A one-dimensional cluster A₂BC with contact forces

The real line holds two bosons A of mass 2, one particle B of mass 1 and one particle C of mass 1. H = Σpᵢ²/2mᵢ + Σgᵢⱼδ(xᵢ − xⱼ) over six pairs (ħ = 1), where g(AA) = −2, g(AB) = 0, g(AC) = −1 and g(BC) = −1. Is A₂BC stable, and where is the bottom E of its spectrum?

Decimal bounds, including those on the margin of stability, are rounded outwards (lower ones down, upper ones up). Percentages come from the printed bounds.

A pair of reduced mass μ has the cusp exp(−κ|x|), with κ = −μg: κ(AA) = 2 × 1 = 2, κ(AB) = 0 × 2/3 = 0, κ(AC) = 1 × 2/3 = 2/3 and κ(BC) = 1 × 1/2 = 1/2. So A₂ is bound at −½ × 2 × 2 = −2, AC is bound at −½ × 2/3 × 1 = −1/3 and BC is bound at −½ × 1/2 × 1 = −1/4.

Hall–Post: the internal kinetic energy is the sum of the pairs' relative ones with weights (mᵢ + mⱼ)/6, and each weight divides that pair's energy. That gives E ≥ −2/(2/3) − 2 × (1/3)/(1/2) − (1/4)/(1/3) = −61/12 ≥ −5.0834.

Barta: E is at least the least Hψ/ψ of any positive ψ. The product ψ of the six cusps cancels every δ, and decays in each gap at the rate a = Σκ of the pairs spanning it. With vᵢ = −∂ᵢ ln ψ/mᵢ, the six orderings up to reflection have
ordering | a | v | Hψ/ψ = −Σ½mv² | probability
AABC | 8/3, 4/3, 11/6 | −4/3, 2/3, −1/2, 11/6 | −16/9 − 4/9 − 1/8 − 121/72 = −145/36 | 6/55
AACB | 8/3, 4/3, 1/2 | −4/3, 2/3, 5/6, 1/2 | −16/9 − 4/9 − 25/72 − 1/8 = −97/36 | 2/5
ABAC | 8/3, 19/6, 11/6 | −4/3, −1/2, 2/3, 11/6 | −16/9 − 1/8 − 4/9 − 121/72 = −145/36 | 48/1045
ABCA | 8/3, 19/6, 8/3 | −4/3, −1/2, 1/2, 4/3 | −16/9 − 1/8 − 1/8 − 16/9 = −137/36 | 3/95
ACAB | 8/3, 19/6, 1/2 | −4/3, −1/2, 4/3, 1/2 | −16/9 − 1/8 − 16/9 − 1/8 = −137/36 | 16/95
BAAC | 1/2, 19/6, 11/6 | −1/2, −4/3, 2/3, 11/6 | −1/8 − 16/9 − 4/9 − 121/72 = −145/36 | 256/1045
The least value, in AABC, ABAC and BAAC, proves E ≥ −145/36 ≥ −4.0278. The probabilities go as 1/Πa, and averaging gives E ≤ −69/20 = −3.4500.

The v need not be a gradient. Squaring ∂ᵢ + mᵢvᵢ proves E ≥ −max Σ½mv² whenever the separation speeds of two neighbours, before and after their exchange, add up to at least −2g: 4 for AA, 0 for AB, 2 for AC and 2 for BC. The optimum rounds to this, with v reversed and negated in mirror images.
ordering | v | Σ½mv²
AABC | −1.29, 0.71, −0.43, 1.61 | 3.5567
AACB | −1.51, 0.49, 1.04, 1 | 3.561
ABAC | −1.25, −0.5, 0.64, 1.71 | 3.55915
ABCA | −1.24, −0.6, 0.4, 1.33 | 3.5665
ACAB | −1.37, −0.24, 1.21, 0.57 | 3.53225
BAAC | −0.52, −1.27, 0.73, 1.6 | 3.561
In BAAC, for instance, BA has −0.75 + 0.75 = 0 with ABAC, AA has 2 × 2 = 4 and AC has 0.87 + 1.13 = 2 with BACA. Hence E ≥ −3.5665.

For an upper bound, let the rate in a gap depend freely on the two groups that it separates: a = 2.8 for A–ABC, 0.68 for B–A₂C, 1.7 for C–A₂B, 1.6 for A₂–BC and 3.1 for AB–AC.
ordering | probability | v | Σ½mv² | contacts Σga
AABC | 0.1291 | −1.4, 0.6, −0.1, 1.7 | 3.770 | −5.6 − 1.7 = −7.3
AACB | 0.3228 | −1.4, 0.6, 0.92, 0.68 | 2.974 | −5.6 − 1.6 − 0.68 = −7.88
ABAC | 0.0666 | −1.4, −0.3, 0.7, 1.7 | 3.940 | −1.7
ABCA | 0.0405 | −1.4, −0.3, 0.3, 1.4 | 4.010 | −3.1 − 2.8 = −5.9
ACAB | 0.1666 | −1.4, −0.3, 1.21, 0.68 | 3.700 | −2.8 − 3.1 = −5.9
BAAC | 0.2744 | −0.68, −1.21, 0.7, 1.7 | 3.630 | −6.2 − 1.7 = −7.9
The unrounded entries give E ≤ −3.5045, and sums of 3, 8 and 24 such functions, with identical particles told apart and then symmetrized, give −3.5131, −3.5211 and −3.5226 (0.70 s).

Against E ≤ −3.5226, relative gaps are 44% for Hall–Post, 14% for Barta and 0.93% for the unrounded v, whose bound is −3.5554 (10 ms). Uncertified, the optimum's multipliers (and the trial state) give probability 0.258 (0.300) to AACB, 0.302 (0.288) to BAAC and 0.175 (0.169) to ACAB, the trial state's three likeliest orderings, while ⟨δ⟩ is 2.12 (2.11) for AA, 0.45 (0.49) for AB, 1.12 (1.11) for AC and 0.64 (0.59) for BC.

The same bound on the fragments gives thresholds of at least −3.2034 for B + A₂C, −9/4 for A₂ + BC, at least −2.0001 for C + A₂B, at least −0.6413 for A + ABC and −1/3 for AB + AC. So A₂BC is stable, by at least 0.3192, or about 9.1% of |E|.